The low levels of LiHe₂H⁷⁺ as a piece of the square lattice

Nuclei 1–4, of charges 1, 2, 3, 2, are fixed in the xy plane at (0,1), (1,0), (1,1) and (2,1), in units of 2.5. An electron in ℝ³, at distances r₁, …, r₄ from them, has H = −½Δ − 1/r₁ − 2/r₂ − 3/r₃ − 2/r₄ in atomic units. Which levels lie below −2.645, and in what order?

Bounds are rounded outwards (lower ones down, upper ones up). Gaps come from the printed bounds.

The point group is Cs, and no two sites are equivalent. Its 2 symmetry sectors are named here by a function that belongs to each, about the centroid, (s) being the invariant one. The second level of (s) is called 2(s). One s orbital on each of the 4 sites spans 4×(s), and the 12 p orbitals span 8×(s) and 4×(z).

The table gives the distances Rᵢⱼ and, from their unrounded values, the potential of the other charges Zⱼ and ⟨H⟩ (rounded up) in each nucleus's own 1s orbital.
site | to 1 | to 2 | to 3 | to 4 | Σ Zⱼ/Rᵢⱼ | 1s energy
1 | 0 | 3.54 | 2.5 | 5 | 2.17 | −2.63
2 | 3.54 | 0 | 2.5 | 3.54 | 2.05 | −4.04
3 | 2.5 | 2.5 | 0 | 2.5 | 2.00 | −6.49
4 | 5 | 3.54 | 2.5 | 0 | 1.97 | −3.96

By Birman–Schwinger, the levels below −(2.3)²/2 are as many as the eigenvalues above 2.3 of Σ ZᵢPᵢₙ/n, where Zᵢ is site i's charge and Pᵢₙ projects on its shell n of Sturmians (hydrogen orbitals with exponent 2.3) in the inner product of −½Δ + 2.645. Past shell N, replacing 1/n by 0 can only lower that count, and by 1/(N+1) only raise it. The larger count is finite once 8/(N+1) < 2.3, from N = 3 on. Interval arithmetic gives these numbers of levels in each sector, and of states in all:
N | (s) | (z) | states | time
2 | ≥1 | ≥0 | ≥1 | 4 ms
3 | 2–15 | 0–5 | 2–20 | 9 ms
4 | 3–8 | 0–1 | 3–9 | 10 ms
6 | 5–6 | 1 | 6–7 | 40 ms
8 | 6 | 1 | 7 | 0.1 s
So exactly 7 states, not counting spin, lie below −2.645.

Moving the exponent from 2.3 until a count changes encloses each level E.
level | N=4 (0.1 s) | N=6 (0.3 s) | N=10 (2.5 s) | functions | last gap/(−E)
1(s) | [−8.01, −4.91] | [−7.08, −5.79] | [−6.66, −6.29] | 880 | 6%
2(s) | [−5.17, −3.16] | [−4.44, −3.74] | [−4.19, −4.02] | 880 | 4%
3(s) | [−5.17, −3.00] | [−4.40, −3.57] | [−4.11, −3.90] | 880 | 5%
4(s) | [−3.69, −2.26] | [−3.32, −2.84] | [−3.107, −3.055] | 880 | 2%
5(s) | [−3.47, −1.98] | [−3.18, −2.68] | [−3.11, −2.97] | 880 | 5%
6(s) | [−3.31, −1.89] | [−2.99, −2.42] | [−2.87, −2.73] | 880 | 5%
1(z) | [−3.28, −2.40] | [−3.05, −2.88] | [−3.007, −2.988] | 660 | 0.6%
Of 6 pairs of levels in different sectors, these columns order 1, 3 and 5. N = 10 proves 1(s) < (2(s), 3(s), overlapping) < (5(s), 4(s), 1(z), not fully ordered) < 6(s).

The counts are also what Lehmann's method needs. If (H−λ)(H+2.645) is negative on the span of m independent trial functions of a sector, the top m of its counted levels lie above λ. With Ritz's upper bounds, even-tempered s, p, d and f Gaussians of that symmetry give
1(s) in [−6.50420, −6.50408], 2(s) in [−4.11946, −4.11928], 3(s) in [−4.02191, −4.02171], 4(s) in [−3.08824, −3.08737], 5(s) in [−3.0432, −3.0419] and 6(s) in [−2.8144, −2.8118] (428 functions, 6.2 s);
1(z) in [−3.0039, −3.0010] (180 functions, 3.3 s).
Taking the better of each pair of bounds, 1(s) < 2(s) < 3(s) < 4(s) < 5(s) < 1(z) < 6(s).

The first excitation, to 2(s), costs between 2.38 and 2.39.

With all lengths times 0.5, N = 10 gives 1(s) in [−8.615, −8.523], 2(s) in [−5.864, −5.797], 3(s) in [−5.749, −5.691], 4(s) in [−4.297, −4.256], 5(s) in [−3.595, −3.568], 1(z) in [−4.3322, −4.3277] and 6(s) in [−3.314, −3.293]. So on the way 4(s) crosses 1(z) and 5(s) crosses 1(z).